A screened interlayer exciton

For layers 0.25 apart with screening length r₀ = 3, the attraction is modelled as v = ∫₀^∞ e^(−t) dt/√(r² + 0.0625 + 9t²). In excitonic units the relative motion in the continuum plane has H = −½∇² + V, with V = −v. Enclose E, the second level with angular momentum m = 1.

Bounds are rounded outwards (lower ones down, upper ones up), and coefficients so as to lower each tangent and raise the parabola. Gaps and percentages come from the printed numbers.

On radial functions, with measure r dr, H = −½(d²/dr² + (1/r)d/dr) + 0.5/r² + V. Near 0, v ≈ 0.8926, and far out v ≈ 1/r − 9.03125/r³. Since V ≥ −1/r, the Coulomb level with one node, n = 5/2, gives E ≥ −1²/(2·2.5²) = −2/25. V is convex in 1/r, so it lies above its tangent at r = 7.8, −0.0148 − 0.7994/r. Hence E ≥ −0.0148 − 0.7994²/(2·2.5²) ≥ −0.066. V is concave in r², so it lies below the parabola −0.0846 + 0.0000947r² that touches at r = 17. Its frequency is ω = √0.0001894, so E ≤ −0.0846 + 4ω ≤ −0.0295.

Some values, each from the unrounded v:
r | r·v | V | tangent | parabola
0.4 | 0.281 | −0.701 | −2.01 | −0.0846
1 | 0.486 | −0.486 | −0.814 | −0.0845
3 | 0.753 | −0.251 | −0.281 | −0.0837
6 | 0.881 | −0.147 | −0.148 | −0.0812
9 | 0.930 | −0.103 | −0.104 | −0.0769
10 | 0.940 | −0.0940 | −0.0947 | −0.0751
20 | 0.981 | −0.0490 | −0.0548 | −0.0467
30 | 0.991 | −0.0330 | −0.0414 | 6.30e-4
60 | 0.998 | −0.0166 | −0.0281 | 0.256

Temple's E ≥ ⟨H⟩ − variance/(ρ − ⟨H⟩) needs a floor ρ under all but two levels of m = 1. The tangent at r = 13, with n = 7/2, gives −0.00492 − 0.8961²/(2·3.5²) ≥ −0.0377. That is used as ρ.

Lehmann's and Ritz's bounds from r (1 + αr)exp(−αr), with a geometric sequence of α chosen afresh in each row. The moments (uncertified) are Ritz's, and the variance is that of the mixture with the highest Temple bound. Gaps are relative to the binding at the best upper bound.
functions | first α | ratio | ⟨r⟩ | ⟨v⟩ | variance | lower | upper | gap/binding | seconds, given the α
2 | 0.33 | 1.3 | 12.0 | 0.101 | 1.6e-5 | −0.05644 | −0.05554 | 0.016 | 0.02
3 | 0.28 | 1.5 | 12.9 | 0.0948 | 4.5e-6 | −0.05586 | −0.05560 | 0.0047 | 0.02
4 | 0.3 | 1.5 | 12.5 | 0.0966 | 3.0e-7 | −0.055687 | −0.055670 | 3.1e-4 | 0.02
6 | 0.3 | 1.5 | 12.6 | 0.0965 | 1.2e-7 | −0.0556769 | −0.0556709 | 1.1e-4 | 0.02
9 | 0.3 | 1.2 | 12.6 | 0.0965 | 3.2e-9 | −0.05567195 | −0.05567176 | 3.4e-6 | 0.04
13 | 0.3 | 1.2 | 12.6 | 0.0965 | 9.1e-10 | −0.055671818 | −0.055671771 | 8.4e-7 | 0.05

So −0.055671818 ≤ E ≤ −0.055671771. Half of the variance comes from r < 1.2 with two functions, and from r < 0.41 with 13. Relative to the binding energy, the earlier lower bounds fall short of the best upper one by 44% (Coulomb) and 19% (tangent).

Varying r₀:
r₀ | tangent | parabola | lower | upper
1.05 | −0.0766 | −0.0308 | −0.068445 | −0.068442
2.1 | −0.0707 | −0.0302 | −0.060608 | −0.060604
3 | −0.066 | −0.0295 | −0.055672 | −0.055671
4.2 | −0.0606 | −0.0285 | −0.050621 | −0.050619
8.4 | −0.04793 | −0.0252 | −0.039698 | −0.039696